The 4fσ level of PO²²⁺ at R = 1.2 bohr

An electron in ℝ³ has H = −½Δ − 15/r_A − 8/r_B in atomic units, with A and B fixed 1.2 apart. In ξ = (r_A+r_B)/1.2 and η = (r_B−r_A)/1.2, 4fσ has axial angular momentum m = 0, no node in ξ and 3 nodes in η. We enclose the 4fσ eigenvalue E.

Bounds are rounded outwards (lower ones down, upper ones up). Gaps and percentages come from the printed numbers, unless stated otherwise.

At R = 0 the level is the 4f state of charge 23, at −529/32. 1sσ, 2pσ, 3dσ and 4fσ never cross, so at large R they end at −225/2 (n = 1 on A), −32 (n = 1 on B), −225/8 (n = 2 on A) and −25/2 (n = 3 on A), 4fσ with parabolic numbers n₁ = 0, n₂ = 2.

With E = −(25/18)p², 2r_Ar_B(H−E) splits into
X = −∂(ξ²−1)∂ + p²(ξ²−1) − 27.6ξ on ξ > 1 and Y = −∂(1−η²)∂ + p²(1−η²) − 8.4η on |η| < 1.
Let α be X's lowest eigenvalue, and β Y's fourth. Both grow with p, and they cancel at the p of 4fσ. So any p and λ with α ≥ λ ≥ −β prove E ≥ −(25/18)p², and the reverse inequalities prove the reverse.

For a lower bound take p = 4.14 and λ = −22.1, and put ν = 27.6/2p = 10/3 and x = 8.28(ξ−1). Expand in Laguerre functions, f = e^(−x/2) Σ cₖLₖ(x). X is the diagonal 16.56(k+1/2) − ν(ν−1) − 27.6, plus D†D with D = x d/dx + x/2 − 7/3. D†D is a sum of squares that link neighbouring k. Dropping the squares that reach k ≥ 3 can only lower X + 22.1. It leaves a diagonal tail ≥ 44.6 and this form, exact in the proof and rounded here:
−4.998c₀² + 11.56c₁² + 28.12c₂² + (2.333c₀ + c₁)² + (1.333c₁ + 2c₂)².
Gaussian elimination, here and below on the exact form, gives the pivots 0.447 (c₀), 2.15 (c₁), 28.8 (c₂). Each negative one counts an eigenvalue under λ, and with no negative pivot, α ≥ −22.1.

On series Σ (2l+1)uₗPₗ(η) of Legendre polynomials, Y − 22.1 has the form Σ [(2l+1)(l²+l−30.5)uₗ² + 8.4(l+1)(uₗ−uₗ₊₁)² + 17.1396(l+1)(l+2)(uₗ−uₗ₊₂)²/(2l+3)]. Dropping the squares that reach l ≥ 9 leaves a tail ≥ 59.5 and this symmetric 9×9 band matrix:
l | diagonal | to l+1 | to l+2 | pivot
0 | −10.67 | −8.4 | −11.43 | −10.7
1 | −39.73 | −16.8 | −20.57 | −33.1
2 | −39.69 | −25.2 | −29.38 | −25.6
3 | −12.04 | −33.6 | −38.09 | 16.9
4 | 57.23 | −42 | −46.74 | 84.7
5 | 180.4 | −50.4 | −55.37 | 44.4
6 | 369.4 | −58.8 | −63.99 | 176
7 | 563.9 | −67.2 | – | 337
8 | 836.7 | – | – | 765
With 3 negative pivots, β ≥ 22.1 and E ≥ −(25/18)(4.14)² ≥ −23.81.

For an upper bound keep every square, but set the coefficients with k ≥ 3 or l ≥ 9 to zero, which can only raise α and β. At p = 4.11, λ = −22.1 and ν = 460/137, X + 22.1 gives
−5.196c₀² + 11.24c₁² + 27.68c₂² + (2.358c₀ + c₁)² + (1.358c₁ + 2c₂)² + (0.3577c₂)²,
which is about −0.39 at (c₀, c₁, c₂) = (5, −1, 0), so α < −22.1. Y − 22.1 gives Σ [(2l+1)(l²+l−30.5)uₗ² + 8.4(l+1)(uₗ−uₗ₊₁)² + 16.8921(l+1)(l+2)(uₗ−uₗ₊₂)²/(2l+3)]:
l | diagonal | to l+1 | to l+2 | pivot
0 | −10.84 | −8.4 | −11.26 | −10.8
1 | −40.03 | −16.8 | −20.27 | −33.5
2 | −40.28 | −25.2 | −28.96 | −26.6
3 | −12.89 | −33.6 | −37.54 | 14.9
4 | 56.13 | −42 | −46.07 | 78.7
5 | 179.0 | −50.4 | −54.57 | 20.1
6 | 367.8 | −58.8 | −63.06 | −81.2
7 | 634.6 | −67.2 | – | 1663
8 | 991.4 | – | – | 1022
With 4 negative pivots, β < 22.1 and E < −23.46.

Keeping N Laguerre and L Legendre terms, and tuning p, gives these bounds on E. The spreads are the distances between the two bounds on α, and on β, at the true p.
N | L | α spread | β spread | lower | upper | gap/(−E) | time
0 | 0 | – | – | −203 | none | – | 7 ms
2 | 5 | 0.06 | 3 | −25.9 | −22.1 | 16% | 8 ms
2 | 7 | 0.06 | 0.5 | −24.28 | −23.53 | 3.2% | 8 ms
3 | 9 | 2×10⁻⁵ | 0.007 | −23.6173 | −23.6077 | 0.041% | 8 ms
3 | 11 | 2×10⁻⁵ | 3×10⁻⁵ | −23.608429 | −23.608355 | 0.00031% | 9 ms
4 | 13 | 3×10⁻⁸ | 6×10⁻⁸ | −23.60836268 | −23.60836255 | 5.5×10⁻⁷% | 10 ms
The first row, with no squares, solves 2p + 13.8/p − 190.44/p² = 24. With long cuts but one whole group of squares omitted, the bound is −83.9 without p²(1−η²) (255% too low), −40.0 without 8.4(1−η) (69% too low) and −28.9 without D†D (22% too low).

Uncertified, the eigenfunctions of X and Y for 4fσ have ⟨ξ⟩ = 1.169, ⟨ξ²⟩ = 1.393, ⟨η⟩ = −0.122 and ⟨η²⟩ = 0.352. So ⟨1/r_A⟩ = (5/3)(1.169 − 0.122)/(1.393 − 0.352) = 1.68, ⟨1/r_B⟩ = (5/3)(1.169 + 0.122)/(1.393 − 0.352) = 2.07. Their unrounded values give ⟨−½Δ⟩ = 18.1 and, by the virial theorem, dE/dR = 4.6.

Changing the number of η nodes from 3, cuts that reach a gap of 0.01% before rounding give:
level | ξ, η nodes | p | N | L | E
1sσ | 0, 0 | 9.3 | 2 | 12 | [−119.18, −119.16]
2pσ | 0, 1 | 5.7 | 3 | 9 | [−44.572, −44.568]
3dσ | 0, 2 | 5.1 | 3 | 11 | [−36.152, −36.150]
4fσ | 0, 3 | 4.1 | 3 | 10 | [−23.609, −23.608]
5gσ | 0, 4 | 3.2 | 4 | 10 | [−14.425, −14.423]